A donor beside a square quantum well

An electron between hard walls at z = 0 and 1 has H = ½p² − 1/r, with r measured from z = −0.25 on the axis, in effective atomic units. In the continuum, enclose E, the second level with L_z = 0, measured from ½π².

Bounds are rounded outwards (lower ones down, upper ones up), with the costs Δ rounded down, and θ and the lowest K up. Percentages come from the printed bounds, and the one after “at most” is rounded up.

With ρ the distance in the plane, 1/r ≤ 1/ρ gives the two-dimensional level n = 3/2, E ≥ −2/9.

Subband n is sin(nπz). The next six subbands, 2, 3, 4, 5, 6 and 7, cost 3, 8, 15, 24, 35 and 48 times ½π² more than the lowest, or at least Δ = 14.8, 39.4, 74, 118, 172 and 236. Hydrogen's ground state gives ⟨1/r⟩ ≤ √(2⟨K⟩) for the whole kinetic energy K. The ratio of that bound to K's excess over the threshold falls as K grows. So in the higher subbands it is greatest at their lowest K, about 19.8, where it's √39.6/14.8 ≤ θ = 0.43. So 0.57Δ is left after the attraction. Let V(ρ) be the elements of 1/r from the lowest subband, with V₁ the diagonal one. Keeping that subband alone, the planar well of depth V₁ bounds E from above. Completing a square with each higher subband's remaining cost gives the deeper well W = V₁ + ΣV²/(0.57Δ), which bounds it from below. The table shows three of the V. Its W sums five, unrounded, and charges the rest of the variance to the sixth Δ.
ρ | 1/ρ | V₁ | V to 2 | V to 3 | V to 4 | variance of 1/r | W | 0.88/ρ + 0.031
0.04 | 25.0 | 1.42 | 0.37 | 0.11 | 0.066 | 0.16 | 1.44 | 22.0
0.08 | 12.5 | 1.41 | 0.36 | 0.11 | 0.064 | 0.15 | 1.43 | 11.0
0.1 | 10.0 | 1.41 | 0.36 | 0.11 | 0.062 | 0.15 | 1.42 | 8.83
0.3 | 3.33 | 1.29 | 0.28 | 0.062 | 0.035 | 0.082 | 1.30 | 2.96
0.5 | 2.00 | 1.13 | 0.19 | 0.026 | 0.016 | 0.036 | 1.14 | 1.79
1 | 1.00 | 0.800 | 0.067 | 1.9e-4 | 0.0041 | 0.0045 | 0.801 | 0.911
2 | 0.500 | 0.467 | 0.014 | −0.0012 | 9.2e-4 | 1.9e-4 | 0.467 | 0.471
4 | 0.250 | 0.246 | 0.0020 | −2.5e-4 | 1.5e-4 | 4.1e-6 | 0.246 | 0.251
7 | 0.143 | 0.142 | 3.9e-4 | −5.3e-5 | 3.0e-5 | 1.5e-7 | 0.142 | 0.157
10 | 0.100 | 0.0997 | 1.3e-4 | −1.9e-5 | 1.1e-5 | 1.8e-8 | 0.0997 | 0.119
The last column is proved to exceed W, so E ≥ −0.031 − 0.88²/(2·1.5²) ≥ −0.204. The mean squared separation along z is 1·(31/48 − 0.5/π²) ≈ 0.595, so far out V₁ ≈ 1/ρ − 0.298/ρ³.

Fine staircases put V₁'s level between −0.132705 and −0.132489, so E ≤ −0.132489. All the V² add up to the variance of 1/r in the lowest subband, so W's sum can stop after a few terms, with the remainder charged to the next Δ:
terms | next Δ | lower | gap/binding | seconds
0 | 14.8 | −0.132904 | 0.31% | 0.7
1 | 39.4 | −0.132896 | 0.31% | 0.7
2 | 74 | −0.132896 | 0.31% | 0.7
3 | 118 | −0.132896 | 0.31% | 0.7
5 | 236 | −0.132896 | 0.31% | 0.7
So one subband misses at most 0.31% of the binding energy, which is taken at the upper bound. The staircases' own error is 53% of the last gap.

The one-subband state has ⟨ρ⟩ ≈ 5.70 and ⟨V₁⟩ ≈ 0.229, and ⟨V²⟩/Δ is 0.0016/14.8 ≈ 1.1e-4 for 2, 6.7e-5/39.4 ≈ 1.7e-6 for 3, 2.3e-5/74 ≈ 3.1e-7 for 4, 3.8e-6/118 ≈ 3.2e-8 for 5 and 2.1e-6/172 ≈ 1.2e-8 for 6 (uncertified).

Scaling the whole geometry, with each E measured from its own subband:
width | θ | lower | upper | gap/binding
0.3 | 0.13 | −0.171401 | −0.171242 | 0.093%
0.6 | 0.26 | −0.150342 | −0.150091 | 0.17%
0.8 | 0.35 | −0.140671 | −0.140348 | 0.23%
1 | 0.43 | −0.132896 | −0.132489 | 0.31%
1.2 | 0.52 | −0.126428 | −0.125910 | 0.41%